Cutting a benzenoid C₃₀H₁₈ hydrocarbon of seven rings into fragments: lower bounds in the Hubbard model

The molecule is C₃₀H₁₈, with the SMILES c1ccc2c(c1)c1ccccc1c1c2ccc2c3ccccc3c3ccccc3c21. Its 30 carbons, numbered in that order, have one π orbital each, and the 36 bonds are 1–2–3–4–5–6, 7–8–…–30, 1–6, 4–14, 5–7, 7–12, 13–30, 17–30, 18–23 and 24–29. The Hamiltonian is H = −t Σ hᵢⱼ + U Σ nᵢ↑nᵢ↓, where hᵢⱼ = Σσ (c†ᵢσ cⱼσ + h.c.) hops along a bond. Here t = 1 and U = 6, so energies are in units of t.

We bound E₀, the lowest energy of this finite lattice model with 30 π electrons, using interacting pieces of at most six atoms.

Bounds are rounded outwards (lower ones down, upper ones up, after a tiny safety margin that can shift even round values). Gaps and percentages come from the printed numbers.

From above, the best determinant found, which breaks spin symmetry with |n↑ − n↓| up to 0.89, gives −11.534 and a matrix-product state of bond dimension 300 gives E₀ ≤ −14.599, with a hopping energy of −27.2. For a lower bound, put xᵢ = nᵢ − 1 and qᵢ = xᵢ²/2. Since Σxᵢ = 0, the on-site terms equal 6Σqᵢ. If H is cut into pieces, E₀ is at least the sum of their lowest eigenvalues, each taken over all electron numbers N and spins S (Anderson's bound).

Start with the bonds. Each term is shared equally among those of the 36 pieces that contain it. Like pieces share a row.

piece | how many | N, S | energy ≥
−h₁₂ + 3(q₁ + q₂) | 13 | 2, 0 | −1.0001
−h₃₄ + 3q₃ + 2q₄ | 10 | 2, 0 | −1.1085
−h₄₅ + 2(q₄ + q₅) | 13 | 2, 0 | −1.2361

So E₀ ≥ −13×1.0001 − 10×1.1085 − 13×1.2361 = −40.1556. The pieces' ground states disagree: ⟨q₄⟩ is 0.117 in {3, 4} but 0.138 in {4, 14} (the symmetry-averaged trial state has 0.080). Moving a little of a term to the piece where it contributes the higher energy raises the sum.

The next table tunes the shares, then adds a free-electron piece that spans the whole graph (its minimum is −Σ|one-electron levels|), and then lets overlapping pieces trade terms Sᵢ·Sⱼ, xᵢxⱼ and longer hops that cancel in the sum.

pieces | how many | atoms in each | equal | tuned | free piece | trades | gap/hopping energy | seconds
bonds | 36 | 2 | −40.16 | −39.91 | −32.46 | −32.46 | 66% | 5.9
stars (an atom and its neighbours) | 30 | 3–4 | −22.78 | −18.77 | −18.77 | −18.71 | 15% | 7.6
connected triples | 54 | 3 | −25.45 | −22.34 | −22.33 | −22.27 | 28% | 15
hexagons | 7 | 6 | −20.41 | −20.19 | −20.12 | −20.10 | 20% | 11
connected sets of four | 97 | 4 | −24.99 | −18.11 | −18.11 | −17.65 | 11% | 130
bonds with all their neighbours | 36 | 4–6 | −21.90 | −17.36 | −17.36 | −16.86 | 8.3% | 94

For the bonds with all their neighbours, the three steps remove 62%, 0% and 7% of the equal shares' gap. The stars end above the hexagons, although the latter have up to six atoms.

Here is a whole certificate on the stars, with the shares from the column “tuned” rounded. Copies are images under the twofold symmetry of H. A piece's slack is its mean in the symmetry-averaged trial state less its bound.

piece | copies | N, S | energy ≥ | slack
−0.5h₁₂ − 0.6h₂₃ − 0.1q₁ + 5.4q₂ + 1.3q₃ | 2 | 3, 1/2 | −0.591 | 0.105
−0.5h₁₂ − 0.6h₁₆ + 5.4q₁ − 0.1q₂ + 1.2q₆ | 2 | 3, 1/2 | −0.598 | 0.106
−0.4h₁₆ − 0.3h₅₆ + 0.7q₁ − 0.1q₅ + 3.6q₆ | 2 | 2, 0 or 4, 0 | −0.392 | 0.088
−0.4h₂₃ − 0.3h₃₄ + 0.7q₂ + 3.5q₃ − 0.1q₄ | 2 | 2, 0 or 4, 0 | −0.399 | 0.088
−0.7h₃₄ − 0.5(h₄₅ + h₄,₁₄) + 1.2q₃ + 6.1q₄ | 2 | tie, 3 to 5 electrons | −0.852 | 0.212
−0.5(h₄₅ + h₅₇) − 0.7h₅₆ + 6.1q₅ + 1.2q₆ | 2 | tie, 3 to 5 electrons | −0.852 | 0.211
−0.5(h₄,₁₄ + h₁₃,₁₄) − 0.6h₁₄,₁₅ + 0.2q₁₃ + 5.9q₁₄ + 0.9q₁₅ | 2 | 4, 1 | −0.784 | 0.208
−0.5(h₅₇ + h₇,₁₂) − 0.7h₇₈ + 6.2q₇ + 1.2q₈ | 2 | tie, 3 to 5 electrons | −0.843 | 0.211
−0.3h₇₈ − 0.4h₈₉ − 0.1q₇ + 3.6q₈ + 0.7q₉ | 2 | 2, 0 or 4, 0 | −0.392 | 0.087
−0.5(h₇,₁₂ + h₁₂,₁₃) − 0.7h₁₁,₁₂ − 0.1q₇ + 1.2q₁₁ + 6q₁₂ + 0.1q₁₃ | 2 | 3, 1/2 or 5, 1/2 | −0.872 | 0.223
−0.6h₈₉ − 0.5h₉,₁₀ + 1.2q₈ + 5.4q₉ − 0.1q₁₀ | 2 | 3, 1/2 | −0.598 | 0.107
−0.5h₉,₁₀ − 0.6h₁₀,₁₁ − 0.1q₉ + 5.4q₁₀ + 1.3q₁₁ | 2 | 3, 1/2 | −0.591 | 0.106
−0.4h₁₀,₁₁ − 0.3h₁₁,₁₂ + 0.7q₁₀ + 3.5q₁₁ − 0.1q₁₂ | 2 | 2, 0 or 4, 0 | −0.399 | 0.088
−0.5(h₁₂,₁₃ + h₁₃,₁₄ + h₁₃,₃₀) + 0.1q₁₂ + 5.4q₁₃ + 0.2q₁₄ + 0.3q₃₀ | 2 | 4, 1 | −0.782 | 0.221
−0.4h₁₄,₁₅ − 0.5h₁₅,₁₆ − 0.1q₁₄ + 4.1q₁₅ + q₁₆ | 2 | 3, 1/2 | −0.515 | 0.099

So E₀ ≥ −2×0.591 − 2×0.598 − 2×0.392 − 2×0.399 − 2×0.852 − 2×0.852 − 2×0.784 − 2×0.843 − 2×0.392 − 2×0.872 − 2×0.598 − 2×0.591 − 2×0.399 − 2×0.782 − 2×0.515 = −18.920. The slacks of all copies add up to 4.320, which is this certificate's gap up to rounding, and 10% of that lies in the piece on {7, 11, 12, 13} and its image. The best entry in the table of all the cuts gives −16.86 ≤ E₀ ≤ −14.599.